Ising model on the hcp lattice, with J₁, J₁′, J₃, J₄, J₅ and h

The infinite hcp lattice consists of the integer points (x, y, z) with x − y ≡ 0 mod 3 for even z and x − y ≡ 1 mod 3 for odd z, with metric R² = x² + xy + y² + 2z². Each site has a spin σ = ±1, and H = Σ J σᵢσⱼ − Σ h σᵢ, counting each pair once, with couplings labelled by symmetry class.

class | R² | example | pairs per site
1 | 3 | (0,0,0) to (1,1,0), Δz = 0 | 3
1′ | 3 | (0,0,0) to (1,0,1), Δz = ±1 | 3
3 | 8 | (0,0,0) to (0,0,2) | 1
4 | 9 | (0,0,0) to (2,1,1), Δz = ±1 | 6
5 | 11 | (0,0,0) to (1,1,2) | 6

Bound the ground-state energy per site, E₀, for (J₁, J₁′, J₃, J₄, J₅, h) = (3, 1, −1, 1, 1, 30), (5, −2, 1, −2, 1, 8), (3, −2, 1, 1, 1, 3), (4, −2, 1, 1, 1, 24) and (10, 2, −2, −2, 3, 86).

With spatial averages M = ⟨σ⟩ and C = ⟨σᵢσⱼ⟩, the energy per site is E = 3J₁C₁ + 3J₁′C₁′ + J₃C₃ + 6J₄C₄ + 6J₅C₅ − hM. An inequality that holds in every state of a small cluster can be averaged over all the cluster's symmetry images. That makes it a linear constraint on these moments in any configuration, periodic or not. Below, a, b, c, … are the values on a cluster's sites, in order, and brackets give the classes of their pairs. Each step adds a constraint that the last optimum violates, and minimizes E again. The steps were picked from a wider search, with the final certificate known.

For (3, 1, −1, 1, 1, 30), E = −30M + 9C₁ + 3C₁′ − C₃ + 6C₄ + 6C₅. Term by term, E ≥ −55 at the moments (M, C₁, C₁′, C₃, C₄, C₅) = (1, −1, −1, 1, −1, −1).
On the pair a (0,0,0), b (1,1,0) [in class 1], L₁ = ⟨(1−a)(1−b)⟩ = 1 − 2M + C₁ ≥ 0. It was −2 at the last optimum; now linear programming gives E ≥ −37 at (1, 1, −1, 1, −1, −1).
On (0,0,0), (1,1,2) [in class 5], L₂ = ⟨(1−a)(1−b)⟩ = 1 − 2M + C₅ ≥ 0. It was −2; now E ≥ −25 at (1, 1, −1, 1, −1, 1).
On (0,0,0), (2,1,1) [in class 4], L₃ = ⟨(1−a)(1−b)⟩ = 1 − 2M + C₄ ≥ 0. It was −2, but (0, −1, −1, 1, −1, −1) still reaches −25.
On the triangle a (−1,2,0), b (2,1,1), c (0,0,2) [ab, bc in class 4; ac in 5], ⟨(a+b+c)²⟩ = 3 + 4C₄ + 2C₅ ≥ 1, as the sum is odd, so L₄ = 1 + 2C₄ + C₅ ≥ 0. It was −2; now E ≥ −21 at (1/3, −1/3, −1, 1, −1/3, −1/3).
On (0,0,0), (1,0,1) [in class 1′], L₅ = ⟨(1−a)(1−b)⟩ = 1 − 2M + C₁′ ≥ 0. It was −2/3; now E ≥ −19 at (1/3, −1/3, −1/3, 1, −1/3, −1/3).
On the tetrahedron a (0,0,0), b (1,1,0), c (−1,2,0), d (0,−1,1) [ab, ac, bc in 1; ad in 1′; bd, cd in 4], ⟨(a+b+c+d−1)²⟩ = 5 − 8M + 6C₁ + 2C₁′ + 4C₄ ≥ 1, so L₆ = 2 − 4M + 3C₁ + C₁′ + 2C₄ ≥ 0. It was −4/3; now E ≥ −16 at (1/2, 0, 0, 1, 0, 0).
The certificate is E + 16 = (9/4)L₁ + 6L₂ + (3/2)L₃ + (3/4)L₅ + (9/4)L₆ + (1 − C₃), in which no term is negative. From above, a search of periodic cells suggests σ = −1 only at (0,0,0), (0,2,1), with periods (0,0,2), (2,2,0), (−2,4,0) (8-site cell, D0₁₉ order). Per cell 12 of 24, 12 of 24, 0 of 8, 24 of 48 and 24 of 48 pairs are antiparallel, which matches the optimum, so E₀ = −16.
Relative to the ordering energy (a uniformly random configuration’s energy minus this one’s), 16, the gap went 244%, 131%, 56%, 56%, 31%, 19%, 0, and dropping one constraint reopens it to 19% (L₁), 38% (L₂), 19% (L₃), 6.3% (L₅) or 19% (L₆). For general couplings the multipliers are (6J₁ − 18J₁′ − 36J₄ − 36J₅ + 3h)/8 on L₁, 6J₅ on L₂, (12J₄ + h − 6J₁ − 6J₁′ − 12J₅)/4 on L₃, (18J₁′ + h − 6J₁ − 12J₄ − 12J₅)/8 on L₅, (6J₁ + 6J₁′ + 12J₄ + 12J₅ − h)/8 on L₆ and −J₃ on (1 − C₃). Varying h alone, the proof holds for 24 ≤ h ≤ 48. Below 24 the structure is beaten by σ = −1 only where x + y ≡ 0 mod 3 (6-site cell), with moments (1/3, −1/3, 1/9, 1, 1/9, −1/3). Above 48 it is beaten by σ = +1 everywhere, with moments (1, 1, 1, 1, 1, 1).

For (5, −2, 1, −2, 1, 8), E = −8M + 15C₁ − 6C₁′ + C₃ − 12C₄ + 6C₅. With L₁ to L₆, E ≥ −40 at (0, −1, 1, −1, 1, −1).
On (0,0,0), (1,1,0), (−1,2,0) [all pairs in class 1], (a+b+c)² ≥ 1 gives L₇ = 1 + 3C₁ ≥ 0. It was −2; now E ≥ −30 at (0, −1/3, 1, −1, 1, −1).
On (0,0,0), (1,1,0), (1,0,1) [ab in 1; ac, bc in 1′], (a+b−c)² ≥ 1 gives L₈ = 1 + C₁ − 2C₁′ ≥ 0. It was −4/3; now E ≥ −26 at (0, −1/3, 1/3, −1, 1, −1).
On the tetrahedron a (0,0,0), b (−1,2,0), c (0,−1,1), d (1,1,2) [ab in 1; ac in 1′; bc, cd in 4; ad, bd in 5], ⟨(a+b−c+d−1)²⟩ = 5 − 4M + 2C₁ − 2C₁′ − 4C₄ + 4C₅ ≥ 1, so L₉ = 2 − 2M + C₁ − C₁′ − 2C₄ + 2C₅ ≥ 0. It was −8/3; now E ≥ −56/3 at (1/3, −1/3, 1/3, −1, 1, 2/3).
On (0,0,0), (0,0,2) [in class 3], L₁₀ = ⟨(1−a)(1−b)⟩ = 1 − 2M + C₃ ≥ 0. It was −2/3; now E ≥ −18 at (1/3, −1/3, 1/3, −1/3, 1, 2/3).
On the sites of L₆, ⟨(a+b+c−d−1)²⟩ = 5 − 4M + 6C₁ − 2C₁′ − 4C₄ ≥ 1, so L₁₁ = 2 − 2M + 3C₁ − C₁′ − 2C₄ ≥ 0. It was −2; now E ≥ −50/3 at (−2/3, −1/3, 1/3, −1, 1, −1/3).
On a (0,0,0), b (1,1,0), c (−1,2,0), d (2,1,1), e (0,0,2) [ab, ac, bc in 1; bd in 1′; ae in 3; ad, cd, de in 4; be, ce in 5], ⟨(a+b+c−d+e)²⟩ = 5 + 6C₁ − 2C₁′ + 2C₃ − 6C₄ + 4C₅ ≥ 1, so L₁₂ = 2 + 3C₁ − C₁′ + C₃ − 3C₄ + 2C₅ ≥ 0. It was −4; now E ≥ −12 at (0, −1/3, 1/3, 1, 1/3, −1/3).
The certificate is E + 12 = (2/3)L₇ + (1/3)L₈ + (5/3)L₉ + (7/3)L₁₁ + (4/3)L₁₂ + (1/3)(1 − C₃). Take σ = −1 only where x + y + z ≡ 0 mod 2 (4-site cell). Per cell 8 of 12, 4 of 12, 0 of 4, 8 of 24 and 16 of 24 pairs are antiparallel, which matches the optimum, so E₀ = −12.
Relative to the ordering energy, 12, the gap went 233%, 150%, 117%, 56%, 50%, 39%, 0, and dropping one constraint reopens it to 4.4% (L₇), 3.7% (L₈), 8.9% (L₉), 39% (L₁₁) or 39% (L₁₂). As M = −(1/12)L₇ + (1/12)L₈ − (1/3)L₉ − (1/6)L₁₁ + (1/3)L₁₂ + (1/3)(1 − C₃), any configuration within ε of E₀ has −(1/5)ε ≤ M ≤ ε.

For (3, −2, 1, 1, 1, 3), E = −3M + 9C₁ − 6C₁′ + C₃ + 6C₄ + 6C₅. With L₁ to L₁₂, E ≥ −95/9 at (2/9, −1/3, 1/3, −2/9, −2/9, −5/9).
On (0,0,0), (−1,2,0), (1,1,2) [ab in 1; ac, bc in 5], (a+b+c)² ≥ 1 gives L₁₃ = 1 + C₁ + 2C₅ ≥ 0. It was −4/9; now E ≥ −61/6 at (1/6, −1/3, 1/3, −2/3, −1/3, −1/3).
On a (2,−1,0), b (0,0,0), c (1,1,0), d (1,0,1), e (0,0,2), f (1,1,2) [ab, ac, bc, ef in 1; ad, bd, cd, de, df in 1′; be, cf in 3; ae, af, bf, ce in 5], ⟨(2a+b+c−d+e+f)²⟩ = 9 + 12C₁ − 12C₁′ + 4C₃ + 12C₅ ≥ 1, so L₁₄ = 2 + 3C₁ − 3C₁′ + C₃ + 3C₅ ≥ 0. It was −5/3; now E ≥ −17/2 at (1/6, −1/3, 1/3, 1, −1/3, −1/3).
On a (2,−1,0), b (0,0,0), c (3,0,0), d (1,1,0), e (1,0,1), f (2,1,1), g (0,2,1), add these lines, whose means follow the arrows:
  −(a + b + f + g) → −4M
  ab + ac + ad + cd + ef + fg → 6C₁
  −(ae + cf + de + df) → −4C₁′
  ag + bf → 2C₄
  bg − ce → 0, in a further class 2, with R² = 6
Over 2⁷ states the least sum is −4, so L₁₅ = 2 − 2M + 3C₁ − 2C₁′ + C₄ ≥ 0. It was −1/3; now E ≥ −8 at (2/15, −1/3, 1/5, 3/5, −1/3, −1/3).
The certificate is E + 8 = (9/4)L₄ + (3/8)L₇ + (3/8)L₁₃ + L₁₄ + (3/2)L₁₅. Take σ = −1 only where y ≡ 0, 1 mod 4 (8-site cell). Per cell 16 of 24, 8 of 24, 0 of 8, 32 of 48 and 32 of 48 pairs are antiparallel, and the moments are (0, −1/3, 1/3, 1, −1/3, −1/3), so E₀ = −8.
Relative to the ordering energy, 8, the gap went 32%, 27%, 6.3%, 0, and dropping one constraint reopens it to 38% (L₄), 9.4% (L₇), 1.3% (L₁₃), 25% (L₁₄) or 6.3% (L₁₅). The simpler choice of σ = −1 only where x + y ≡ 0 mod 3 (6-site cell) has moments (1/3, −1/3, 1/9, 1, 1/9, −1/3), so the certificate's nonzero terms are L₄ = 8/9, L₁₄ = 2/3 and L₁₅ = 2/9, and it lies (9/4)·(8/9) + 2/3 + (3/2)·(2/9) = 3 above the lower bound.

For (4, −2, 1, 1, 1, 24), E = −24M + 12C₁ − 6C₁′ + C₃ + 6C₄ + 6C₅. With L₁ to L₁₅, E ≥ −31/2 at (5/12, −1/9, 1/3, −1/6, −1/6, −1/6).
On the tetrahedron a (0,0,0), b (1,1,0), c (1,0,1), d (2,−1,2) [ab in 1; ac, bc, cd in 1′; ad, bd in 5], ⟨(a+b−c+d−1)²⟩ = 5 − 4M + 2C₁ − 6C₁′ + 4C₅ ≥ 1, so L₁₆ = 2 − 2M + C₁ − 3C₁′ + 2C₅ ≥ 0. It was −5/18; now E ≥ −163/11 at (5/11, −1/11, 3/11, −1/11, −1/11, −1/11).
On a (0,2,−1), b (0,0,0), c (−1,2,0), d (0,3,0), e (1,0,1), f (−1,1,1), g (2,1,1), k (1,1,2), add:
  −2(b + f) − 4(a + c + e + k) − 6(d + g) → −32M
  2(bc + ef) + cd + eg → 6C₁
  2(ad + gk) − (be + cf) − 2bf → 0, in class 1′
  2(bg + cg + de + df) → 8C₄
  2(ae + af + bk + ck) + ag + dk → 10C₅
  2dg − (ab + fk) → 0, in class 2
Over 2⁸ states the least sum is −16, so L₁₇ = 8 − 16M + 3C₁ + 4C₄ + 5C₅ ≥ 0. It was −4/11; now E ≥ −695/47 at (21/47, −5/47, 15/47, −5/47, −5/47, −1/47).
On a (1,0,−1), b (2,−1,0), c (0,0,0), d (1,1,0), e (−1,2,0), f (0,−1,1), g (1,0,1), k (−1,1,1), l (0,2,1), m (0,0,2), add:
  −2(a + c + e + g + l + m) − 3(b + d + f + k) → −24M
  2(de + kl) + bc + bd + cd + ce + fg + fk + gk + gl → 12C₁
  −(dl + ek) − 2el → −4C₁′
  ag + cm → 2C₃
  bk + bl + df + ef → 4C₄
  af + ak + al + bm + dm + em → 6C₅
Over 2¹⁰ states the least sum is −12, so L₁₈ = 6 − 12M + 6C₁ − 2C₁′ + C₃ + 2C₄ + 3C₅ ≥ 0. It was −48/47; now E ≥ −124/9 at (4/9, −1/9, 1/3, 8/9, −1/9, 0).
On a cluster of 10 sites, optimized weights (not listed), checked on all 2¹⁰ states, give L₁₉ = 27 − 48M + 30C₁ − 12C₁′ + C₃ + 16C₄ + 2C₅ ≥ 0. It was −23/9; now E ≥ −1697/125 at (39/125, −11/125, 33/125, 37/125, −47/125, −31/125).
On a (−1,1,−1), b (0,0,0), c (0,3,0), d (1,0,1) [ab, bd in 1′; ac, cd in 4; bc in a further class 4′, with R² = 9; ad in 5], ⟨(a−b+c+d−1)²⟩ = 5 − 4M − 4C₁′ + 4C₄ + 2C₅ − 2C₄′ ≥ 1, so 2 − 2M − 2C₁′ + 2C₄ + C₅ − C₄′ ≥ 0. On the tetrahedron a (0,0,0), b (3,0,0), c (2,−1,2), d (1,1,2) [cd in 1; ab in 4′; ac, ad, bc, bd in 5], ⟨(a+b+c+d−1)²⟩ = 5 − 8M + 2C₁ + 8C₅ + 2C₄′ ≥ 1, so 2 − 4M + C₁ + 4C₅ + C₄′ ≥ 0. Adding these two cancels C₄′ and leaves L₂₀ = 4 − 6M + C₁ − 2C₁′ + 2C₄ + 5C₅ ≥ 0. It was −12/25; now E ≥ −67/5 at (2/5, −1/5, 1/5, 1, 0, −1/5).
The certificate is E + 67/5 = (1/6)L₂ + (16/45)L₁₆ + (1/18)L₁₇ + (71/90)L₁₈ + (19/90)L₁₉ + (37/90)L₂₀. Take σ = −1 only where x + y ≡ 0 mod 3 (6-site cell). Per cell 12 of 18, 8 of 18, 0 of 6, 16 of 36 and 24 of 36 pairs are antiparallel, and the moments are (1/3, −1/3, 1/9, 1, 1/9, −1/3), so −67/5 ≤ E₀ ≤ −13. The gap, (1/18)·(4/9) + (19/90)·(16/9) = 2/5, comes from L₁₇ = 4/9 and L₁₉ = 16/9. The search did not close it.
Relative to the ordering energy, 13, the gap went 19%, 14%, 14%, 6.0%, 4.4%, 3.1%, and dropping one constraint widens it to 4.5% (L₁₆), 9.1% (L₁₈), 6.0% (L₁₉) or 4.4% (L₂₀). Dropping another loses only 0.072% (L₁₇) of that energy. Dropping just L₂ costs nothing. The simpler choice of σ = −1 only where x + y ≡ 0 mod 2 (4-site cell, B19 order) has moments (0, −1/3, −1/3, 1, −1/3, −1/3), so the certificate's nonzero terms are L₂ = 2/3, L₁₆ = 2, L₁₇ = 4, L₁₈ = 4, L₁₉ = 16 and L₂₀ = 2, and it lies (1/6)·(2/3) + (16/45)·2 + (1/18)·4 + (71/90)·4 + (19/90)·16 + (37/90)·2 = 42/5 above the lower bound.

For (10, 2, −2, −2, 3, 86), E = −86M + 30C₁ + 6C₁′ − 2C₃ − 12C₄ + 18C₅. With L₁ to L₂₀, E ≥ −158/3 at (1/3, −1/3, −1/3, 1, 1/3, −1/3).
On the sites of L₁₆, ⟨(a+b+c+d−1)²⟩ = 5 − 8M + 2C₁ + 6C₁′ + 4C₅ ≥ 1, so L₂₁ = 2 − 4M + C₁ + 3C₁′ + 2C₅ ≥ 0. It was −4/3; now E ≥ −51 at (1/2, 0, 0, 1, 1/2, 0).
On a cluster of 10 sites, optimized weights (not listed), checked on all 2¹⁰ states, give L₂₂ = 31 − 54M + 13C₁ + 6C₁′ − 12C₄ + 20C₅ ≥ 0. It was −2; now E ≥ −148/3 at (2/3, 1/3, 1/3, 1, 2/3, 1/3).
The certificate is E + 148/3 = (35/2)L₁ + 2L₅ + (2/3)L₉ + (1/3)L₁₁ + (5/6)L₂₂ + 2(1 − C₃). Take σ = −1 only where 4x − y ≡ 0, 7 mod 18 (12-site cell). Per cell 12 of 36, 12 of 36, 0 of 12, 12 of 72 and 24 of 72 pairs are antiparallel, which matches the optimum, so E₀ = −148/3.
Relative to the ordering energy, 148/3, the gap went 6.8%, 3.4%, 0, and dropping one constraint reopens it to 7.6% (L₁), 2.0% (L₅), 0.54% (L₁₁) or 3.4% (L₂₂). Dropping just L₉ costs nothing. As C₁′ = 1/3 − (5/2)L₁ − L₅ − (5/3)L₉ + (2/3)L₁₁ + (1/6)L₂₂, any configuration within ε of E₀ has 1/3 − (5/2)ε ≤ C₁′ ≤ 1/3 + 2ε.

The searches whose results were kept took 2 s.